Weighted cluster bounds for the depleted Kondo model on a chain with four-rings, hexagons and four sites per cell at n = 1

Spin-½ electrons move on an infinite one-dimensional lattice with sites A, B, C and D in each cell. Each site i of kind C or D also has a localized spin ½, labelled i′. Each cell's bonds, with the far end's cell offset in brackets, are of six types:
  α: A–D
  β: B–C
  γ: B–D
  δ: A–C(1)
  ζ: C–A(1)
  θ: D–B(1)
Each site has three bonds.

  H = −Σ_bonds t T_ij + Σ_sites J_K S_i·S_i′,

with T_ij = Σ_σ (c†_iσ c_jσ + h.c.) and S_i the spin at i. Here t = 1; J_K = 0 on A and B; J_K = 6 on C and D. There is n = 1 electron per site, and e is the ground-state energy per site. How well do clusters of 2 to 6 sites, and stars, bound e from below?

Bounds are rounded outwards (lower ones down, upper ones up), and levels are rounded down unless marked “about”; a tiny safety margin can shift even round values. Unless stated otherwise, gaps and percentages come from the printed numbers.

Single bonds. Sharing each site's terms equally among its bonds writes H as a sum of two-site operators h.
  α, 1 per cell (1 = A, 2 = D): h = −T_12 + 2 S_2·S_2′. Its lowest level, with two electrons, is −2.3074.
  β, 1 per cell (1 = B, 2 = C): the same h as α.
  γ, 1 per cell (1 = B, 2 = D): the same h as α.
  δ, 1 per cell (1 = A, 2 = C): the same h as α.
  ζ, 1 per cell (1 = C, 2 = A): h = −T_12 + 2 S_1·S_1′. Its lowest level, with two electrons, is −2.3074.
  θ, 1 per cell (1 = D, 2 = B): the same h as ζ.
The minima add, so e ≥ [−2.3074 − 2.3074 − 2.3074 − 2.3074 − 2.3074 − 2.3074]/4 = −3.4611.

Stars. Give each site its own terms and half of each of its bonds. Its neighbours then enter through a single orbital 2, with hopping ½√(Σt²).
  A: Σt² = 3 × 1², so h = −√0.75 T_12, with lowest level −√3 ≥ −1.7321 at N = 2.
  B: Σt² = 3 × 1², so h = −√0.75 T_12, with lowest level −√3 ≥ −1.7321 at N = 2.
  C: Σt² = 3 × 1², so h = −√0.75 T_12 + 6 S_1·S_1′, with lowest level −4.6741 at N = 2.
  D: Σt² = 3 × 1², so h = −√0.75 T_12 + 6 S_1·S_1′, with lowest level −4.6741 at N = 2.
So e ≥ [−1.7321 − 1.7321 − 4.6741 − 4.6741]/4 = −3.2031.

Upper bounds come from trial states. Uncorrelated sites, filled at random so as to minimize just the on-site terms, have energy −2.25. A Fermi sea among frozen local spins (a net spin of 0.25 per site) gives e ≤ −1.7300. Matrix-product states of bond dimension 16, 40 and 100 give e ≤ −2.5792, −2.6043 and −2.6099, the last with Sᶻ = 1 per cell. A gap is the distance from a lower bound to −2.6099, relative to the energy −2.25 + 2.6099 = 0.3599 gained over the uncorrelated sites.

Anderson's clusters. Averaging a ground state over the lattice's symmetries keeps its energy and gives equivalent terms equal means. So if a cluster operator h has the same total coefficient, for each type of term, as one cell of H, then 4e = ⟨h⟩, which is at least the lowest level λ of h over all sectors of particle number and Sᶻ. Particle–hole symmetry makes a chemical potential unnecessary. A cluster's means refer to the lowest state of h, or to a mixture if there are several. Several clusters (I, II, …) may share h, and then their λ add. In equal sharing, each of them counts once for every symmetric copy that it has per cell. The table gives the lower bound on e when each total is shared equally, and when the shares are optimized. Sites are named by position, so B1 is site B of cell 1.
row | sites | shape | bonds | largest sector | equal weights | optimized | gap | seconds
(a) | A0 B0 D0; D0 B1 C1; A0 C1 A2 | path; path; path | 1α 1γ; 1β 1θ; 1δ 1ζ | 28 | −3.0266 | −2.9810 | 103% | 0.2
(b) | A0 D0 B1 C1; B0 C0 D0 A1; A0 B0 D0 B1 | 4-ring; path; star | 1α 1β 1δ 1θ; 1β 1γ 1ζ; 1α 1γ 1θ | 104 | −2.8509 | −2.7670 | 44% | 0.6
(c) | A0 B0 D0 B1 C1; B0 C0 D0 A1 D1; A0 B1 C1 A2 C3 | 4-ring, one dangling site; path; tree | 1α 1β 1γ 1δ 1θ; 1α 1β 1γ 1ζ; 1β 2δ 1ζ | 650 | −2.9099 | −2.6305 | 5.7% | 2
(d) | A0 B0 D0 B1 C1; D0 B1 C1 D1 A2; A0 C1 A2 D2 C3 | 4-ring, one dangling site; tree; tree | 1α 1β 1γ 1δ 1θ; 1β 1γ 1ζ 1θ; 1α 2δ 1ζ | 650 | −2.9251 | −2.7209 | 31% | 5
(e) | A0 D0 B1 C1 D1 A2; C0 A1 B1 D1 B2 C2 | 4-ring, two dangling sites; 4-ring, two dangling sites | 1α 1β 1γ 1δ 1ζ 1θ; 1α 1β 1γ 1δ 1ζ 1θ | 2136 | −2.7899 | −2.6296 | 5.5% | 18
With equal weights (c) and (d) each lose to some smaller cluster. Optimized, (b) with 4 sites beats every equal-weight row.

Number the sites as listed, from 1. Row (a) has bonds α 13, γ 23 in I, β 23, θ 12 in II and δ 12, ζ 23 in III. Its optimized weights round to
  h on I = −T_13 − T_23 + 3.89 S_3·S_3′.
  h on II = −T_23 − T_12 + 2.11 S_3·S_3′ + 2.11 S_1·S_1′.
  h on III = −T_12 − T_23 + 3.89 S_2·S_2′.
With 0, 1, 2, … electrons the lowest levels are about 0.00, −3.49, −3.732, −3.732, −3.732, −3.49, 0.00 on I; 0.00, −2.29, −4.13, −4.461, −4.13, −2.29, 0.00 on II; 0.00, −3.49, −3.732, −3.732, −3.732, −3.49, 0.00 on III. The proved minima give e ≥ [−3.7318 − 4.4606 − 3.7318]/4 ≥ −2.9811. Keeping more decimals of the minima gives −2.9810.

Row (b) has bonds α 12, β 34, δ 14, θ 23 in I, β 12, γ 13, ζ 24 in II and α 13, γ 23, θ 34 in III. Its optimized weights round to
  h on I = −0.07 T_12 − 0.51 T_34 − T_14 − 0.04 T_23 + 2.95 S_4·S_4′ + 0.11 S_2·S_2′.
  h on II = −0.49 T_12 − T_24 + 3.05 S_2·S_2′.
  h on III = −0.93 T_13 − T_23 − 0.96 T_34 + 5.89 S_3·S_3′.
The levels are about 0.00, −2.68, −2.92, −2.999, −2.999, −2.999, −2.92, −2.68, 0.00 on I; 0.00, −2.74, −2.932, −2.932, −2.932, −2.932, −2.932, −2.74, 0.00 on II; 0.00, −4.98, −5.137, −5.137, −5.137, −5.137, −5.137, −4.98, 0.00 on III. The proved minima give e ≥ [−2.9992 − 2.9318 − 5.1371]/4 ≥ −2.7671. A separate certificate, not shown, has less rounded coefficients, and its own minima over all particle numbers give −2.7670.

Row (c) has bonds α 13, β 45, γ 23, δ 15, θ 34 in I, α 45, β 12, γ 13, ζ 24 in II and β 23, δ 13 45, ζ 34 in III. In its certificate, h is the sum over rows of the coefficient times the average of the operators.
operators | equal share | mean at equal shares (uncertified) | optimized coefficient, rounded
T_ij on α bonds, total −1:
  I: T_13 | 1/2 | 0.63 | −1
  II: T_45 | 1/2 | 0.67 | 0
T_ij on β bonds, total −1:
  I: T_45 | 1/3 | 0.37 | −0.03
  II: T_12 | 1/3 | 0.68 | 0
  III: T_23 | 1/3 | 0.73 | −0.97
T_ij on γ bonds, total −1:
  I: T_23 | 1/2 | 0.74 | −1
  II: T_13 | 1/2 | 0.74 | 0
T_ij on δ bonds, total −1:
  I: T_15 | 1/3 | 0.53 | −0.03
  III: T_13 | 1/3 | 0.73 | −0.97
  III: T_45 | 1/3 | 0.57 | 0
T_ij on ζ bonds, total −1:
  II: T_24 | 1/2 | 1.02 | 0
  III: T_34 | 1/2 | 1.03 | −1
S_i·S_i′ on C, total 6:
  I: S_5·S_5′ | 1/4 | −0.67 | 0.09
  II: S_2·S_2′ | 1/4 | −0.50 | 0
  III: S_3·S_3′ | 1/4 | −0.41 | 5.91
  III: S_5·S_5′ | 1/4 | −0.69 | 0
S_i·S_i′ on D, total 6:
  I: S_3·S_3′ | 1/3 | −0.30 | 6
  II: S_3·S_3′ | 1/3 | −0.65 | 0
  II: S_5·S_5′ | 1/3 | −0.67 | 0
The terms that leave no choice add −T_34 on I.
The levels are about 0.00, −5.09, −5.27, −5.343, −5.346, −5.346, −5.346, −5.343, −5.27, −5.09, 0.00 on I; 0.000, 0.000, 0.000, 0.000, 0.000, 0.000, 0.000, 0.000, 0.000, 0.000, 0.000 on II; 0.00, −5.01, −5.176, −5.176, −5.176, −5.176, −5.176, −5.176, −5.176, −5.01, 0.00 on III. The proved minima give e ≥ [−5.3459 − 0.0001 − 5.1760]/4 = −2.6305. Equal weights let ⟨S_3·S_3′⟩ in I exceed ⟨S_5·S_5′⟩ in II by 0.37, and the optimum brings both to about −0.60.

Reweighting (c) gains 0.2794, or 93% of its gap at equal weights. By the unrounded bounds of separate runs, reweighting only S_i·S_i′ gives 31% of that gain and only T_ij gives 3%.

The gap 0.0206 of (c) splits among the terms of H by the difference of their uncertified means:
term | coefficient per site | mean in the bound | in the best trial state | part of the gap
T_ij on α bonds | −0.25 | 0.542 | 0.484 | 0.015
T_ij on β bonds | −0.25 | 0.544 | 0.484 | 0.015
T_ij on γ bonds | −0.25 | 0.558 | 0.505 | 0.013
T_ij on δ bonds | −0.25 | 0.544 | 0.481 | 0.016
T_ij on ζ bonds | −0.25 | 0.561 | 0.502 | 0.015
T_ij on θ bonds | −0.25 | 0.542 | 0.483 | 0.015
S_i·S_i′ on C | 1.5 | −0.602 | −0.625 | −0.035
S_i·S_i′ on D | 1.5 | −0.603 | −0.625 | −0.033

Result: −2.6296 ≤ e ≤ −2.6099, a gap of 5.5%. The lower bound comes from row (e), by a separate certificate that is not shown.